Casimir bounds for Mn₁₃ as a pair of 6-rings joined through a linking site

All 13 sites are Mn³⁺ (s = 2). H = Σ J Sᵢ·Sⱼ over 14 bonds (model values, cm⁻¹):
J = 6 on 1–13, 7–13
J = 4 on 1–2, 1–6, 2–3, 3–4, 4–5, 5–6, 7–8, 7–12, 8–9, 9–10, 10–11, 11–12
Bound E₀, the lowest of its 1.2×10⁹ energies, by splitting H into solvable pieces.

Bounds are rounded outwards (lower ones down, upper ones up). Gaps, the slack and its shares come from the printed numbers.

If H is a sum of pieces, E₀ is at least the sum of their lowest eigenvalues. S(A) sums the spins on the sites A, so S(A)² = Σ s(s+1) + 2Σ Sᵢ·Sⱼ. Two such spins of sizes a and b, coupled to c (written a ⊗ b → c), have S(A)·S(B) = [c(c+1) − a(a+1) − b(b+1)]/2. Images are under the 8 symmetries generated by (8 12)(9 11), (2 6)(3 5) and (1 7)(2 8)(3 9)(4 10)(5 11)(6 12).

Minimizing each bond, E₀ ≥ −12×4×2×(2 + 1) − 2×6×2×(2 + 1) = −360. That would need S₁·S(2,6,13) = −3×6 = −18, below its minimum −14.

A star is a site with some of its neighbours. A linear program shares the couplings among stars:
  4 S₁·S(2,6,13) ≥ −4×2×(6 + 1) = −56; likewise S₇·S(8,12,13)
  4 S₃·S(2,4) ≥ −4×2×(4 + 1) = −40; likewise S₅·S(4,6), S₉·S(8,10) and S₁₁·S(10,12)
  2 S₁₃·S(1,7) ≥ −2×2×(4 + 1) = −20
Pairs in several pieces get their full J: 4 + 2 = 6 on 1–13 (and pairs equivalent by symmetry). So E₀ ≥ −2×56 − 4×40 − 20 = −292.

Any state's mean energy bounds E₀ from above. A collinear state with 2, 4, 6, 8, 10, 12, 13 down satisfies every bond and gives −2×24 − 12×16 = −240. In a coupled state Sᵢ acts as gᵢS(A) (projection theorem), with g = 1 at first. Joining A to B adds the energy K times the product S(A)·S(B), where K = Σ J gᵢgⱼ over the bonds between them:
  Align S(4,6) to 4: g = 1/2.
  Align S(8,12) to 4: g = 1/2.
  Align S(9,11) to 4: g = 1/2.
  S(4,6) with S₅, 4 ⊗ 2 → 2: product (6 − 20 − 6)/2 = −10, K = 2×4×(1/2) = 4, energy −40; g scales by (20 − 10)/6 = 5/3 and −2/3.
  S₂ with S(4,5,6), 2 ⊗ 2 → 4: product (20 − 6 − 6)/2 = 4, K = 0, energy 0; g scales by 1/2 and 1/2.
  S(2,4,5,6) with S₃, 4 ⊗ 2 → 2: product (6 − 20 − 6)/2 = −10, K = 4×(1/2) + 4×(5/12) = 11/3, energy −110/3; g scales by (20 − 10)/6 = 5/3 and −2/3.
  S(2…6) with S₁₃, 2 ⊗ 2 → 4: product (20 − 6 − 6)/2 = 4, K = 0, energy 0; g scales by 1/2 and 1/2.
  S₁ with S(2…6,13), 2 ⊗ 4 → 2: product (6 − 6 − 20)/2 = −10, K = 4×(5/12) + 4×(25/72) + 6×(1/2) = 109/18, energy −545/9; g scales by (6 − 10)/6 = −2/3 and 5/3.
  S(1…6,13) with S(8,12), 2 ⊗ 4 → 6: product (42 − 6 − 20)/2 = 8, K = 0, energy 0; g scales by (6 + 8)/42 = 1/3 and 2/3.
  S(1…6,8,12,13) with S₇, 6 ⊗ 2 → 4: product (20 − 42 − 6)/2 = −14, K = 2×4×(1/3) + 6×(5/18) = 13/3, energy −182/3; g scales by (42 − 14)/20 = 7/5 and −2/5.
  S(1…8,12,13) with S₁₀, 4 ⊗ 2 → 6: product (42 − 20 − 6)/2 = 8, K = 0, energy 0; g scales by (20 + 8)/42 = 2/3 and 1/3.
  S(1…8,10,12,13) with S(9,11), 6 ⊗ 4 → 2: product (6 − 42 − 20)/2 = −28, K = 2×4×(14/45)×(1/2) + 2×4×(1/3)×(1/2) = 116/45, energy −3248/45.
So E₀ ≤ −40 − 110/3 − 545/9 − 182/3 − 3248/45 = −4051/15, with S = 2.

method | certified E₀ | relative gap to −280.97
14 bonds | ≥ −360.00 | 28%
+ 19 stars | ≥ −292.00 | 3.9%
+ mixtures of S(A)², S(B)², S(A)·S(B) on pairs, ≤ 6 connected sites, stars or bicliques (0.1 s) | ≥ −292.00 | 3.9%
SDP, ⟨O†O⟩ ≥ 0 for O linear in the spins (23 moments, <0.1 s) | ≥ −360.01 | 28%
SDP, O quadratic (632 moments, 0.7 s) | ≥ −282.03 | 0.38%
collinear | ≤ −240.00 | 15%
coupled | ≤ −270.06 | 3.9%
matrix-product state (80 multiplets kept, S = 2, 2 s) | ≤ −280.97 | 0

Uncertified ⟨Sᵢ·Sⱼ⟩, averaged over images, in the matrix-product state (coupled state in brackets): −4.40 (−4.24) on 1–2, −4.65 (−4.44) on 1–13, −4.88 (−4.68) on 2–3, −4.79 (−4.63) on 3–4. The last split's slack, −280.97 + 292 = 11.03, divides among its pieces by how far their means in that state (from unrounded correlations) exceed their minima:
piece | mean | minimum | share with images
4 S₃·S(2,4) | −38.7 | −40 | 47%
4 S₁·S(2,6,13) | −53.8 | −56 | 40%
2 S₁₃·S(1,7) | −18.6 | −20 | 13%